Temple's bound as a function of the coupling for a hindered plane rotor

(a) A plane rotor has H = −d²/dθ² + V with V = gP and P = cos θ − 2 cos 3θ, on 2π-periodic functions and in units of its rotational constant. E₀ is its lowest energy among states odd in θ. Enclose E₀ by explicit functions of a small g ≥ 0.
(b) As in (a), with P = (1/4) cos θ − (1/4) cos 3θ.
(c) As in (a), with P = 2 cos θ − cos 3θ.

Bounds are rounded outwards (lower ones down, upper ones up). Percentage gaps come from the rounded numbers as printed.

(a) Writing ψ = f(θ) sin θ turns H into −∇² + V on f, where ∇²f = f″ + 2f′ cot θ, with weight sin²θ, and V gains the constant 1. Put c = cos θ ∈ [−1, 1].

At g = 0, φ = 1 has energy 1 and the next level is 4. As
  P + 3 = −8c³ + 7c + 3 = 8(c + 1/2)²(1 − c) + (c + 1) ≥ 0
the next level stays at or above 4 − 3g. Averaging over the normalized measure, ⟨cⁿ⁺²⟩/⟨cⁿ⟩ = (n + 1)/(n + 4) and odd moments vanish, so ⟨c²⟩ = 1/4, ⟨c⁴⟩ = 1/8, ⟨c⁶⟩ = 5/64, ⟨c⁸⟩ = 7/128, ⟨c¹⁰⟩ = 21/512 and ⟨c¹²⟩ = 33/1024. Then
  ⟨P⟩ = ⟨−8c³ + 7c⟩ = 0
  ⟨P²⟩ = ⟨64c⁶ − 112c⁴ + 49c²⟩ = 5 − 14 + 49/4 = 13/4
so for g < 1, Temple's inequality puts E₀ between η = 1 and η − (13/4)g²/(3 − 3g).

The state f = (1 + gh)φ with h = 8c³/15 − 19c/15 has ⟨h⟩ = 0 and cancels the first order, leaving (H − η)f = g²Rφ with R = Ph = −64c⁶/15 + 208c⁴/15 − 133c²/15. Here
  ⟨h²⟩ = ⟨64c⁶/225 − 304c⁴/225 + 361c²/225⟩ = 1/45 − 38/225 + 361/900 = 229/900
  ⟨R⟩ = ⟨−64c⁶/15 + 208c⁴/15 − 133c²/15⟩ = −1/3 + 26/15 − 133/60 = −49/60
  ⟨hR⟩ = ⟨−512c⁹/225 + 64c⁷/5 − 1672c⁵/75 + 2527c³/225⟩ = 0
  ⟨R²⟩ = ⟨4096c¹²/225 − 26624c¹⁰/225 + 20096c⁸/75 − 55328c⁶/225 + 17689c⁴/225⟩ = 44/75 − 364/75 + 1099/75 − 1729/90 + 17689/1800 = 361/360
So the squared norm is N = 1 + 229g²/900, and the form of H − η is q = −49g²/60. With Δ = 3 − 3g, Temple's inequality reads (Δq − g⁴⟨R²⟩)/(ΔN − q) ≤ E₀ − η ≤ q/N while ΔN > q, that is
  (−49g²/20 + 49g³/20 − 361g⁴/360)/(3 − 3g + 79g²/50 − 229g³/300) ≤ E₀ − η ≤ (−49g²/60)/(1 + 229g²/900)
Both sides start with the second-order term −49g²/60.

At three couplings, the last bounds on E₀ and their gap as a share of the second-order term are
g | lower | upper | numerical (uncertified) | size of that term | gap
1/10 | 0.9918416 | 0.9918541 | 0.9918522 | 0.00817 | 0.15%
1/4 | 0.94917 | 0.94976 | 0.94968 | 0.0510 | 1.2%
1/2 | 0.7949 | 0.8081 | 0.8064 | 0.204 | 6.5%

(b) At g = 0, φ = 1 has energy 1 and the next level is 4. As
  P + 2/5 = −c³ + c + 2/5 = (c + 3/5)²(11/10 − c) + (1/10)(c + 1/5)² ≥ 0
the next level stays at or above 4 − 2g/5. Averaging over the normalized measure, ⟨cⁿ⁺²⟩/⟨cⁿ⟩ = (n + 1)/(n + 4) and odd moments vanish, so ⟨c²⟩ = 1/4, ⟨c⁴⟩ = 1/8, ⟨c⁶⟩ = 5/64, ⟨c⁸⟩ = 7/128, ⟨c¹⁰⟩ = 21/512 and ⟨c¹²⟩ = 33/1024. Then
  ⟨P⟩ = ⟨−c³ + c⟩ = 0
  ⟨P²⟩ = ⟨c⁶ − 2c⁴ + c²⟩ = 5/64 − 1/4 + 1/4 = 5/64
so for g < 15/2, Temple's inequality puts E₀ between η = 1 and η − (5/64)g²/(3 − 2g/5).

The state f = (1 + gh)φ with h = c³/15 − c/5 has ⟨h⟩ = 0 and cancels the first order, leaving (H − η)f = g²Rφ with R = Ph = −c⁶/15 + 4c⁴/15 − c²/5. Here
  ⟨h²⟩ = ⟨c⁶/225 − 2c⁴/75 + c²/25⟩ = 1/2880 − 1/300 + 1/100 = 101/14400
  ⟨R⟩ = ⟨−c⁶/15 + 4c⁴/15 − c²/5⟩ = −1/192 + 1/30 − 1/20 = −7/320
  ⟨hR⟩ = ⟨−c⁹/225 + 7c⁷/225 − c⁵/15 + c³/25⟩ = 0
  ⟨R²⟩ = ⟨c¹²/225 − 8c¹⁰/225 + 22c⁸/225 − 8c⁶/75 + c⁴/25⟩ = 11/76800 − 7/4800 + 77/14400 − 1/120 + 1/200 = 161/230400
So the squared norm is N = 1 + 101g²/14400, and the form of H − η is q = −7g²/320. With Δ = 3 − 2g/5, Temple's inequality reads (Δq − g⁴⟨R²⟩)/(ΔN − q) ≤ E₀ − η ≤ q/N while ΔN > q, that is
  (−21g²/320 + 7g³/800 − 161g⁴/230400)/(3 − 2g/5 + 103g²/2400 − 101g³/36000) ≤ E₀ − η ≤ (−7g²/320)/(1 + 101g²/14400)
Both sides start with the second-order term −7g²/320.

At three couplings, the last bounds on E₀ and their gap as a share of the second-order term are
g | lower | upper | numerical (uncertified) | size of that term | gap
2/3 | 0.9902920 | 0.9903080 | 0.9903047 | 0.00972 | 0.16%
2 | 0.91329 | 0.91489 | 0.91458 | 0.0875 | 1.8%
4 | 0.649 | 0.686 | 0.679 | 0.350 | 11%

(c) At g = 0, φ = 1 has energy 1 and the next level is 4. As
  P + 7/3 = −4c³ + 5c + 7/3 = (c + 2/3)²(61/12 − 4c) + c²/4 + 2/27 ≥ 0
the next level stays at or above 4 − 7g/3. Averaging over the normalized measure, ⟨cⁿ⁺²⟩/⟨cⁿ⟩ = (n + 1)/(n + 4) and odd moments vanish, so ⟨c²⟩ = 1/4, ⟨c⁴⟩ = 1/8, ⟨c⁶⟩ = 5/64, ⟨c⁸⟩ = 7/128, ⟨c¹⁰⟩ = 21/512 and ⟨c¹²⟩ = 33/1024. Then
  ⟨P⟩ = ⟨−4c³ + 5c⟩ = 0
  ⟨P²⟩ = ⟨16c⁶ − 40c⁴ + 25c²⟩ = 5/4 − 5 + 25/4 = 5/2
so for g < 9/7, Temple's inequality puts E₀ between η = 1 and η − (5/2)g²/(3 − 7g/3).

The state f = (1 + gh)φ with h = 4c³/15 − 17c/15 has ⟨h⟩ = 0 and cancels the first order, leaving (H − η)f = g²Rφ with R = Ph = −16c⁶/15 + 88c⁴/15 − 17c²/3. Here
  ⟨h²⟩ = ⟨16c⁶/225 − 136c⁴/225 + 289c²/225⟩ = 1/180 − 17/225 + 289/900 = 113/450
  ⟨R⟩ = ⟨−16c⁶/15 + 88c⁴/15 − 17c²/3⟩ = −1/12 + 11/15 − 17/12 = −23/30
  ⟨hR⟩ = ⟨−64c⁹/225 + 208c⁷/75 − 204c⁵/25 + 289c³/45⟩ = 0
  ⟨R²⟩ = ⟨256c¹²/225 − 2816c¹⁰/225 + 3488c⁸/75 − 2992c⁶/45 + 289c⁴/9⟩ = 11/300 − 77/150 + 763/300 − 187/36 + 289/72 = 319/360
So the squared norm is N = 1 + 113g²/450, and the form of H − η is q = −23g²/30. With Δ = 3 − 7g/3, Temple's inequality reads (Δq − g⁴⟨R²⟩)/(ΔN − q) ≤ E₀ − η ≤ q/N while ΔN > q, that is
  (−23g²/10 + 161g³/90 − 319g⁴/360)/(3 − 7g/3 + 38g²/25 − 791g³/1350) ≤ E₀ − η ≤ (−23g²/30)/(1 + 113g²/450)
Both sides start with the second-order term −23g²/30.

At three couplings, the last bounds on E₀ and their gap as a share of the second-order term are
g | lower | upper | numerical (uncertified) | size of that term | gap
1/8 | 0.9880407 | 0.9880677 | 0.9880601 | 0.0120 | 0.23%
1/3 | 0.91548 | 0.91713 | 0.91672 | 0.0852 | 1.9%
2/3 | 0.657 | 0.694 | 0.686 | 0.341 | 11%